Uncertainty principles compared for a quadratic-plus-quartic potential in three dimensions

(a) A particle in three dimensions has H = −∇² + V with V = 4r⁴ + 4r² (ħ²/2m = 1). E₀ is its lowest energy. Find which inequalities for the kinetic energy T bound E₀, and how well.
(b) E₀ is its lowest energy with angular momentum ℓ = 3. The rest is as in (a).

Bounds are rounded outwards (lower ones down, upper ones up). Gaps and percentages come from the rounded numbers as printed.

(a) The ground state has no node, so work among radial states. Here ∇²ψ = ψ″ + 2ψ′/r, with weight r².

The radial field r^q has divergence (q + 2)r^(q − 1), so Cauchy–Schwarz gives 4T⟨r^(2q)⟩ ≥ (q + 2)²⟨r^(q − 1)⟩². The power means ⟨r^k⟩^(1/k) grow with k.

Hardy, q = −1. T ≥ (1/4)⟨1/r²⟩, so H ≥ U = 4r⁴ + 4r² + 1/(4r²), and
  r²(U − 11/5) = 4r⁶ + 4r⁴ − 11r²/5 + 1/4 = (r² − 1/5)²(4r² + 19/5) + (9/5)(r² − 7/30)² ≥ 0
gives E₀ ≥ 11/5 = 2.2.

Coulomb, q = 0. With s = 1/⟨1/r⟩, T ≥ 1/s², while ⟨r⁴⟩ ≥ s⁴ and ⟨r²⟩ ≥ s². So ⟨H⟩ ≥ F = 4s⁴ + 4s² + 1/s², and
  s²(F − 75/16) = 4s⁶ + 4s⁴ − 75s²/16 + 1 = (s² − 3/8)²(4s² + 7) + 1/64 ≥ 0
gives E₀ ≥ 75/16 = 4.6875.

Heisenberg, q = 1. With s = √⟨r²⟩, T ≥ 9/(4s²), while ⟨r⁴⟩ ≥ s⁴ and ⟨r²⟩ = s². So ⟨H⟩ ≥ F = 4s⁴ + 4s² + 9/(4s²), and
  s²(F − 187/25) = 4s⁶ + 4s⁴ − 187s²/25 + 9/4 = 4s²(s² − 1/2)² + 8(s² − 53/100)² + 7/2500 ≥ 0
gives E₀ ≥ 187/25 = 7.48.

Upper bound. The mean energy of any trial state is at least E₀. The state ψ = e^(−ar²/2) has ⟨rⁿ⁺²⟩/⟨rⁿ⟩ = (n + 3)/(2a), and kinetic energy 3a/2. So ⟨H⟩ = 3a/2 + 15/a² + 6/a, which has a minimum near a = 3.20, and a = 10/3 gives E₀ ≤ 5 + 27/20 + 9/5 = 163/20 = 8.15.

A more flexible state does better. Take ψ = (1 + 3r²/5)φ with φ = e^(−2r²), so that ψ′/φ = −12r³/5 − 14r/5. Averaging over the normalized φ², ⟨rⁿ⁺²⟩/⟨rⁿ⟩ = (n + 3)/8, so ⟨r²⟩ = 3/8, ⟨r⁴⟩ = 15/64, ⟨r⁶⟩ = 105/512 and ⟨r⁸⟩ = 945/4096. Then
  norm = ⟨9r⁴/25 + 6r²/5 + 1⟩ = 27/320 + 9/20 + 1 = 491/320
  kinetic = ⟨144r⁶/25 + 336r⁴/25 + 196r²/25⟩ = 189/160 + 63/20 + 147/50 = 5817/800
  potential = ⟨36r⁸/25 + 156r⁶/25 + 44r⁴/5 + 4r²⟩ = 1701/5120 + 819/640 + 33/16 + 3/2 = 26493/5120
and E₀ ≤ (5817/800 + 26493/5120)/(491/320) < 8.1113.

So 7.4800 ≤ E₀ ≤ 8.1113, a gap of 7.8% of the zero-point energy. Numerically (uncertified) E₀ ≈ 8.10386. On the same scale the lower bounds 2.2000, 4.6875 and 7.4800 miss it by 73%, 42% and 7.7%, and the upper bounds 8.1500 and 8.1113 by 0.57% and 0.092%.

(b) Writing ψ = r³Yf(r), with Y a spherical harmonic, makes f a radial function in 9 dimensions, with ∇²f = f″ + 8f′/r and weight r⁸.

The radial field r^q has divergence (q + 8)r^(q − 1), so Cauchy–Schwarz gives 4T⟨r^(2q)⟩ ≥ (q + 8)²⟨r^(q − 1)⟩².

Hardy, q = −1. T ≥ (49/4)⟨1/r²⟩, so H ≥ U = 4r⁴ + 4r² + 49/(4r²), and
  r²(U − 20) = 4r⁶ + 4r⁴ − 20r² + 49/4 = (r² − 1)²(4r² + 12) + 1/4 ≥ 0
gives E₀ ≥ 20.

Coulomb, q = 0. With s = 1/⟨1/r⟩, T ≥ 16/s², while ⟨r⁴⟩ ≥ s⁴ and ⟨r²⟩ ≥ s². So ⟨H⟩ ≥ F = 4s⁴ + 4s² + 16/s², and
  s²(F − 71/3) = 4s⁶ + 4s⁴ − 71s²/3 + 16 = 4s²(s² − 1)² + 12(s² − 83/72)² + 23/432 ≥ 0
gives E₀ ≥ 71/3 > 23.66.

Heisenberg, q = 1. With s = √⟨r²⟩, T ≥ 81/(4s²), while ⟨r⁴⟩ ≥ s⁴ and ⟨r²⟩ = s². So ⟨H⟩ ≥ F = 4s⁴ + 4s² + 81/(4s²), and
  s²(F − 219/8) = 4s⁶ + 4s⁴ − 219s²/8 + 81/4 = 4s²(s² − 5/4)² + 14(s² − 269/224)² + 215/3584 ≥ 0
gives E₀ ≥ 219/8 > 27.37.

Upper bound. The state f = e^(−ar²/2) has ⟨rⁿ⁺²⟩/⟨rⁿ⟩ = (n + 9)/(2a), and kinetic energy 9a/2. So ⟨H⟩ = 9a/2 + 99/a² + 18/a, which has a minimum near a = 3.91, and a = 4 gives E₀ ≤ 18 + 99/16 + 9/2 = 459/16 < 28.69.

A more flexible state does better. Take f = (1 + 5r²/3)φ with φ = e^(−5r²/2), so that f′/φ = −25r³/3 − 5r/3. Averaging over the normalized φ², ⟨rⁿ⁺²⟩/⟨rⁿ⟩ = (n + 9)/10, so ⟨r²⟩ = 9/10, ⟨r⁴⟩ = 99/100, ⟨r⁶⟩ = 1287/1000 and ⟨r⁸⟩ = 3861/2000. Then
  norm = ⟨25r⁴/9 + 10r²/3 + 1⟩ = 11/4 + 3 + 1 = 27/4
  kinetic = ⟨625r⁶/9 + 250r⁴/9 + 25r²/9⟩ = 715/8 + 55/2 + 5/2 = 955/8
  potential = ⟨100r⁸/9 + 220r⁶/9 + 52r⁴/3 + 4r²⟩ = 429/20 + 1573/50 + 429/25 + 18/5 = 7367/100
and E₀ ≤ (955/8 + 7367/100)/(27/4) = 38609/1350 < 28.60.

So 27.37 ≤ E₀ ≤ 28.60, a gap of 4.3% of the height above the bottom of the well. Numerically (uncertified) E₀ ≈ 28.585. On the same scale the lower bounds 20.00, 23.66 and 27.37 miss it by 30%, 17% and 4.3%, and the upper bounds 28.69 and 28.60 by 0.37% and 0.052%.